Consistent marginals for a spin-½ chain with XYY, YYX, XZX and YIY terms

Each site n ∈ ℤ has a spin ½, with Pauli matrices Xₙ, Yₙ, Zₙ, and

H = Σₙ [−XₙYₙ₊₁Yₙ₊₂ − YₙYₙ₊₁Xₙ₊₂ + 2 XₙZₙ₊₁Xₙ₊₂ + 0.25 YₙYₙ₊₂].

Bound the ground-state energy per site, e, by requiring a cluster's density matrix to look translation invariant.

Gaps and percentages come from the printed, rounded numbers, unless stated otherwise.

On sites 1, 2, 3, sharing each term equally among its copies gives

K = −X₁Y₂Y₃ − Y₁Y₂X₃ + 2 X₁Z₂X₃ + (1/4) Y₁Y₃,

whose translates add up to H. The lowest of the 8 levels of K is −(8 + √65)/4 ≈ −4.0156. So e ≥ −4.016 (bounds are verified and rounded outwards). Averaged over translations, the true state has the same reduced density matrix (marginal) on sites 1, 2 and on 2, 3, and minimizing ⟨K⟩ under that condition raises the bound to −2.818. To see what matters, each row below requires one more operator to have the same mean on all its copies in the cluster. Each was picked for its gain and simplicity, from up to 13 tried at that step.

operator | copies' means in the previous optimal density matrix | e ≥ | part of the full gain so far | lost if only this row is dropped (from unrounded values)
ZₙXₙ₊₁ | −0.99, 0.00 | −3.726 | 24% | 25%
Xₙ | 0.70, 0.00, 0.00002 | −3.166 | 71% | 22%
XₙZₙ₊₁ | −0.22, −0.92 | −2.966 | 88% | 25%
Zₙ | 0.03, −0.58, 0.03 | −2.818 | 100% | 12%

The multipliers of these conditions add terms that cancel between translates. Rounded, they give the certificate

K′ = −X₁Y₂Y₃ − Y₁Y₂X₃ + 2 X₁Z₂X₃ + 0.25 Y₁Y₃ − 0.8 Z₁X₂ + 0.8 Z₂X₃ + 0.4 X₁ − 0.8 X₂ + 0.4 X₃ + 0.8 X₁Z₂ − 0.8 X₂Z₃ + 0.2 Z₁ − 0.4 Z₂ + 0.2 Z₃.

The lowest of the 8 levels of K′ is −2.8214. So e ≥ −2.822. The last row's −2.818 uses the multipliers before rounding, in a separate certificate.

Matrix-product states of bond dimension χ give e ≤ −2.576 (χ = 2), −2.5896 (χ = 4) and −2.5908 (χ = 8 to 32). The best product state found has −1.0000, so the correlation energy is about 1.5908. The table's three lower bounds impose no condition, equal means for the terms of H, and equal marginals. The gap from the third to −2.5908 is given relative to the correlation energy.

cluster | states | no condition | terms of H | marginals | gap | time
1, 2, 3 | 8 | −4.016 | −4.016 | −2.818 | 14% | 0.02 s
1…4 | 16 | −3.425 | −3.425 | −2.657 | 4.2% | 0.4 s
1…5 | 32 | −3.042 | −2.771 | −2.5997 | 0.56% | 0.04 s
1…6 | 64 | −2.875 | −2.715 | −2.5938 | 0.19% | 0.1 s
1…7 | 128 | −2.844 | −2.631 | −2.5925 | 0.11% | 3 s

Hence −2.5925 ≤ e ≤ −2.5908. The lower bound comes from the marginals on sites 1…7, by a separate certificate that is not printed. On sites 1…7, operators outside H close 96% of the gap left at −2.631.

uncertified mean | optimum on 3 spins | on 7 | trial state
XₙYₙ₊₁Yₙ₊₂ | 0.769 | 0.423 | 0.421
YₙYₙ₊₁Xₙ₊₂ | 0.769 | 0.423 | 0.421
XₙZₙ₊₁Xₙ₊₂ | −0.608 | −0.871 | −0.872
YₙYₙ₊₂ | −0.259 | −0.016 | −0.015
ZₙXₙ₊₁ | −0.553 | −0.419 | −0.418
Xₙ | 0.314 | 0.412 | 0.412
XₙZₙ₊₁ | −0.553 | −0.419 | −0.418
Zₙ | −0.187 | −0.093 | −0.097

The optimum has entropy under 0.01 bits on sites 1, 2, 3 but 0.90 on 1, 2, a drop that no translation-invariant state can have. On 1…7 the drop is 0.87 bits.

With coefficient g on O = YₙYₙ₊₂, equal marginals within sites 1…6 and freshly optimized trial states with χ ≤ 16 give:

g | e ≥ | e ≤ | product state | gap | ⟨O⟩ at the optimum | in the trial state
0.125 | −2.5920 | −2.5899 | −1.0000 | 0.13% | 0.005 | 0.001
0.25 | −2.5938 | −2.5908 | −1.0000 | 0.19% | −0.035 | −0.015
0.375 | −2.5994 | −2.5936 | −1.0000 | 0.36% | −0.054 | −0.030
0.5 | −2.6073 | −2.5983 | −1.0000 | 0.56% | −0.072 | −0.045
0.75 | −2.630 | −2.613 | −1.070 | 1.1% | −0.104 | −0.076